Charge transfer with four strictly correlated electrons on 7 sites of a triangular lattice

A finite lattice model has four electrons, at most one per site. Along two unit vectors at 60°, the sites are A (1,0), B (0,1), C (0,2), D (5,0), E (4,1), F (5,1), G (4,2):

   A       D
  B       E F
   C       G

The Coulomb pair energy 120/r is rounded to w = 120, 69, 33, 30, 28, 26, 24 at squared distances r² = 1, 3, 13, 16, 19, 21, 25. For 0 ≤ x ≤ 0.9 the mean occupations are ρ = A 0.1 + x, B 0.1, C x, D 0.9, E 0.9, F 1 − x, G 1 − x. A plan is a mixture of configurations (lists of occupied sites) with these means, and V(x) is the least mean repulsion of any plan.

The pair energies are
    B   C  D   E   F   G
A 120  69 30  33  26  28
B     120 26  30  24  26
C         28  33  26  30
D            120 120  69
E                120 120
F                    120

Lower bounds. For a potential u on the sites, let c be the least of repulsion minus summed u over the 35 configurations. Averaging over a plan gives V(x) ≥ c + Σ u_i ρ_i(x), a line of slope u_A + u_C − u_F − u_G. Each u below is optimal at the stated x, and a configuration that attains c is in brackets.
1. At x = 0, u = (8, 0, 8, 230, 284, 278, 230) has c = 393 − 746 = −353 (ADFG) and Σuρ = 971.4 − 492x, so V ≥ 618.4 − 492x.
2. At x = 0.9, u = (55, 46, 0, 139, 147, 133, 87) has c = 359 − 387 = −28 (ABDE) and Σuρ = 487.5 − 165x, so V ≥ 459.5 − 165x.
3. Lines 1 and 2 cross at x ≈ 0.49, where u = (9, 0, 7, 149, 157, 150, 101) has c = 299 − 315 = −16 (ACDF) and Σuρ = 527.3 − 235x, so V ≥ 511.3 − 235x.
4. Lines 1 and 3 cross at x ≈ 0.42, where u = (9, 0, 7, 149, 203, 196, 147) has c = 307 − 415 = −108 (ACEF) and Σuρ = 660.7 − 327x, so V ≥ 552.7 − 327x.
5. Lines 2 and 3 cross at x = 0.74, where u = (9, 0, 9, 149, 157, 143, 96) has c = 313 − 324 = −11 (ACDE) and Σuρ = 515.3 − 221x, so V ≥ 504.3 − 221x.
6. Lines 1 and 4 cross at x ≈ 0.40, where u = (9, 0, 7, 231, 285, 278, 229) has c = 449 − 803 = −354 (ADEF) and Σuρ = 972.3 − 491x, so V ≥ 618.3 − 491x.

Upper bounds. At both ends, and wherever the highest line changes, a plan attains it:
x = 0: 0.8 DEFG + 0.1 AEFG + 0.1 BDFG costs 0.8·669 + 0.1·447 + 0.1·385 = 618.4.
Lines 1 and 6, x = 0.1: 0.6 DEFG + 0.1 ADFG + 0.1 AEFG + 0.1 BDEG + 0.1 CDEF costs 0.6·669 + 0.1·393 + 0.1·447 + 0.1·391 + 0.1·447 = 569.2.
Lines 6 and 4, x = 65.6/164 = 0.4: 0.4 CDEF + 0.3 ADEG + 0.1 ADFG + 0.1 AEFG + 0.1 BDEG costs 0.4·447 + 0.3·400 + 0.1·393 + 0.1·447 + 0.1·391 = 421.9.
Lines 4 and 3, x = 41.4/92 = 0.45: 0.35 ADEG + 0.35 CDEF + 0.1 ACEF + 0.1 ADFG + 0.1 BDEG costs 0.35·400 + 0.35·447 + 0.1·307 + 0.1·393 + 0.1·391 = 405.55.
Lines 3 and 5, x = 7/14 = 0.5: 0.4 ADEG + 0.3 CDEF + 0.1 ACDF + 0.1 ACEF + 0.1 BDEG costs 0.4·400 + 0.3·447 + 0.1·299 + 0.1·307 + 0.1·391 = 393.8.
Lines 5 and 2, x = 44.8/56 = 0.8: 0.6 ACDE + 0.1 ACDF + 0.1 ACEF + 0.1 ADEG + 0.1 BDEG costs 0.6·313 + 0.1·299 + 0.1·307 + 0.1·400 + 0.1·391 = 327.5.
x = 0.9: 0.8 ACDE + 0.1 ABDG + 0.1 ACEF costs 0.8·313 + 0.1·299 + 0.1·307 = 311.
Mixing neighbouring plans attains it in between, so V is exact throughout. Its greatest sag below its end-to-end chord is 59.88, and relative to that the largest gap was 30% with 2 lines, 5.6% with 3 or 4 and 0.50% with 5.

At a kink two potentials are optimal, so their difference stops a combination of counts n from fluctuating:
x | slope | in every optimal plan
0.1 | −492 → −491 | 2n(CG) + n(BF) = 3
0.4 | −491 → −327 | n(ABC) = 1
0.45 | −327 → −235 | n(EFG) = 2
0.5 | −235 → −221 | 2n(C) − 5n(G) − 7n(F) = −5, and also n(FG) = 1
0.8 | −221 → −165 | 56n(AB) + n(CG) = 57
For any bias b between −491 and −327, V(x) − bx is least at x = 0.4.